The octupole polarizability of a Coulomb well with a repulsive 1/r² core, in two dimensions

One particle moves in the 2D continuum with H = −½∇² + V and V = 9/(2r²) − 7/(2r). The positive function ψ = r³ exp(−r) solves Hψ = Eψ with E = −1/2, and so is the ground state. For W = r³ cos 3φ, bound α = 2⟨Wψ|(H − E)⁻¹|Wψ⟩/⟨ψ|ψ⟩ from both sides, using only averages in ψ. Bounds are rounded outwards. Widths are taken from the printed bounds; other table entries, intermediate steps and diagnostics use unrounded values.

As an exception, percentages come from the printed numbers.

The density ψ² has ⟨r⁴⟩ = 495, ⟨r⁵⟩ = 2970, ⟨r⁶⟩ = 19305, ⟨r⁷⟩ = 135135 and ⟨r⁸⟩ = 2027025/2. With u = rψ′/ψ, ⟨u²r⁴⟩ = 5940, ⟨u²r⁵⟩ = 46035 and ⟨u²r⁶⟩ = 752895/2, and by parts ⟨2urᵏ⟩ = −(k + 2)⟨rᵏ⟩. The angular factor Y = cos 3φ has mean square 1/2, and −r²∇²Y = 9Y.

For a trial response Fψ, the energy above E is ½⟨|∇F|²⟩, so Hylleraas's principle reads α ≥ ⟨4FW − |∇F|²⟩. With F = f(r)Y this is (1/2)⟨4fr³ − f′² − 9f²/r²⟩. The best multiple of r³ gives Kirkwood's α ≥ (1/2)×38610²/8910 = 83655. Adding r⁴ gives the matrix [8910, 62370; 62370, 482625] and source v = (38610, 270270), so f = 13r³/3 and α ≥ (1/2)×167310 = 83655.

From above, take any flow J that carries the induced charge, −∇·(ψ²J) = 2ψ²W. Then ⟨4FW − |∇F|²⟩ = ⟨|J|² − |J − ∇F|²⟩, so α ≤ ⟨|J|²⟩ (Thomson's principle), with no need for a gap. For J = aY r̂ + br∇Y, any a(r) fixes 9b = 2r⁴ + ra′ + (1 + 2u)a, and α ≤ (1/2)⟨a² + 9b²⟩. A purely angular flow gives α ≤ (2/9)⟨r⁸⟩ = 225225. For a = cr², the bound is (1/18)[4054050 − 2×193050c + Bc²], with B = 4×5940 − 18×495 = 14850. At c = 13 it is α ≤ 85800. Two terms have B = [14850, 100980; 100980, 752895] and the source 5v, so a = 2015r²/223 + 130r³/223 and α ≤ 18854550/223 ≈ 84550.

With n terms on each side (powers 3, 4, 2, 5, … in f, and one lower in a):
n | ms | α ≥ | α ≤ | width/α
1 | 0.6 | 83600 | 85800 | 2.6%
2 | 1 | 83650 | 84550 | 1.1%
3 | 2 | 84309 | 84324 | 0.018%
4 | 4 | 84317.5 | 84322.4 | 0.0058%
6 | 8 | 84320.87 | 84321.70 | 0.00098%
8 | 17 | 84321.40 | 84321.60 | 0.00024%
12 | 39 | 84321.552 | 84321.572 | 2.4×10⁻⁵%

Before rounding, the width is exactly ⟨|J − ∇F|²⟩. The flow accounts for 67% of it at n = 1 and 25% at n = 2. Kirkwood's value, 83655, is 0.79% too low. Read backwards with the last row, Unsöld's α ≤ 2⟨W²⟩/Δ limits the gap Δ from E to this channel's spectrum to at most 0.2290. The continuum is 1/2 above E, so the channel holds a bound state.